Bounds on ⟨1/r₁₂⟩ in the lowest ¹D and ³D states of the two-electron ion with Z = 1.6

Two electrons move in continuous space around a fixed nucleus of charge 1.6. In atomic units,
H = p₁²/2 + p₂²/2 − 1.6/r₁ − 1.6/r₂ + 1/r₁₂.
The ¹D sector has L = 2, even parity and symmetry in the positions of 1 and 2, and ³D the opposite exchange symmetry. Enclose ⟨1/r₁₂⟩ in the lowest ¹D and ³D states of the exact problem.

Bounds and intervals are rounded outwards (lower ends down, upper ends up). Percentages come from the printed bounds.

Let E(h) be the sector's lowest level for H + hO. The exact state of H is a trial function for it, so E(h) ≤ E(0) + h⟨O⟩, and for h > 0
(E(h) − E(0))/h ≤ ⟨O⟩ ≤ (E(0) − E(−h))/h.
Both sides need lower bounds on E(±h), but only an upper bound on E(0), which Rayleigh–Ritz gives. The lower bounds are Temple's E ≥ ⟨H⟩ − σ²/(ρ − ⟨H⟩), with σ² the variance of Lehmann's optimal function. The number ρ bounds the second level of H ± hO from below. It comes from a comparison atom with a fixed centre, by Bazley's projection, which replaces 1/r₁₂ by the inverse of the matrix of r₁₂ on a few hydrogenic states. If each energy is enclosed to within δ, then for small h the interval's width is about |E″|h + 2δ/h, and the two errors balance at h = √(2δ/|E″|).

O = 1/r₁₂ in the ¹D state. The functions are
ψ = [w₂²P(Ω) + w₁w₂P(Ω − 2) + w₁²P(Ω − 4)] exp(−1.6r₁ − 0.34r₂) + [w₂²P(Ω − 2) + w₁w₂P(Ω − 3)] exp(−1.2r₁ − 1.2r₂) + (1 ↔ 2),
where wⱼ = xⱼ + iyⱼ, and each P(n) is any polynomial of degree n in r₁, r₂, r₁₂ (absent for n < 0).
h | ⟨O⟩ at Ω = 3 (29 terms, 0.2 s) | ⟨O⟩ at Ω = 4 (59 terms, 0.9 s) | ⟨O⟩ at Ω = 6 (177 terms, 10 s)
0.1 | [0.054, 0.074] | [0.060, 0.073] | [0.061, 0.073]
0.03 | [0.058, 0.074] | [0.0644, 0.0690] | [0.0650, 0.0685]
0.01 | [0.050, 0.083] | [0.0645, 0.0689] | [0.0661, 0.0674]
0.003 | [0.01, 0.12] | [0.061, 0.073] | [0.06651, 0.06701]
0.001 | [−0.09, 0.23] | [0.050, 0.083] | [0.06647, 0.06706]
0.0003 | [−0.5, 0.6] | [0.01, 0.12] | [0.0659, 0.0676]
At h = −0.003, H + hO = 0.5p₁² + 0.5p₂² − 1.6/r₁ − 1.6/r₂ + 0.997/r₁₂. Without the repulsion its second level is 1s4d at −1.360000, and projecting on 9 states gives −1.291456, which rounds down to ρ = −1.29146. The last column's entry at h = 0.003 comes from E(−0.003) ≥ −1.30022326, E(0) ≤ −1.30002223 and E(0.003) ≥ −1.29982269, and the others likewise from bounds that aren't shown. The Ritz functions themselves give ⟨O⟩ = 0.06781, 0.06694 and 0.06677, uncertified. Second differences of Ritz values give |E″| ≈ 0.11, so the balance predicts h ≈ 0.052 at Ω = 3 (δ = 1.5e-4), h ≈ 0.017 at Ω = 4 (δ = 1.6e-5) and h ≈ 0.0021 at Ω = 6 (δ = 2.4e-7).

O = 1/r₁₂ in the ³D state. The functions are
ψ = [w₂²P(Ω) + w₁w₂P(Ω − 2) + w₁²P(Ω − 4)] exp(−1.6r₁ − 0.34r₂) + [w₂²P(Ω − 2) + w₁w₂P(Ω − 3)] exp(−1.2r₁ − 1.2r₂) − (1 ↔ 2).
h | ⟨O⟩ at Ω = 3 (28 terms, 0.2 s) | ⟨O⟩ at Ω = 4 (57 terms, 1 s) | ⟨O⟩ at Ω = 6 (171 terms, 10 s)
0.1 | [0.054, 0.074] | [0.060, 0.073] | [0.061, 0.073]
0.03 | [0.058, 0.074] | [0.0644, 0.0690] | [0.0651, 0.0685]
0.01 | [0.048, 0.084] | [0.0644, 0.0690] | [0.0662, 0.0674]
0.003 | [0.01, 0.13] | [0.060, 0.073] | [0.06654, 0.06702]
0.001 | [−0.10, 0.24] | [0.049, 0.084] | [0.06651, 0.06705]
0.0003 | [−0.5, 0.7] | [0.01, 0.13] | [0.0660, 0.0675]
At h = −0.003, H + hO = 0.5p₁² + 0.5p₂² − 1.6/r₁ − 1.6/r₂ + 0.997/r₁₂. Without the repulsion its second level is 1s4d at −1.360000, and projecting on 9 states gives −1.291456, which rounds down to ρ = −1.29146. The last column's entry at h = 0.003 comes from E(−0.003) ≥ −1.30022532, E(0) ≤ −1.30002426 and E(0.003) ≥ −1.29982463, and the others likewise from bounds that aren't shown. The Ritz functions themselves give ⟨O⟩ = 0.06782, 0.06696 and 0.06679, uncertified. Second differences of Ritz values give |E″| ≈ 0.11, so the balance predicts h ≈ 0.054 at Ω = 3 (δ = 1.6e-4), h ≈ 0.018 at Ω = 4 (δ = 1.7e-5) and h ≈ 0.0020 at Ω = 6 (δ = 2.1e-7).

What follows, from the best two ends in each table.
In ¹D, 0.06651 ≤ ⟨1/r₁₂⟩ ≤ 0.06701, a width of 0.75% of its midpoint. The virial theorem, 2E = −3.2⟨1/r₁⟩ + ⟨1/r₁₂⟩, with Lehmann's and Ritz's −1.30002248 ≤ E ≤ −1.30002223, gives 0.83329 ≤ ⟨1/r₁⟩ ≤ 0.83346.
In ³D, 0.06654 ≤ ⟨1/r₁₂⟩ ≤ 0.06702, a width of 0.72% of its midpoint. The virial theorem, 2E = −3.2⟨1/r₁⟩ + ⟨1/r₁₂⟩, with Lehmann's and Ritz's −1.30002448 ≤ E ≤ −1.30002426, gives 0.83330 ≤ ⟨1/r₁⟩ ≤ 0.83346.
³D lies below ¹D, but these bounds don't say which has more repulsion.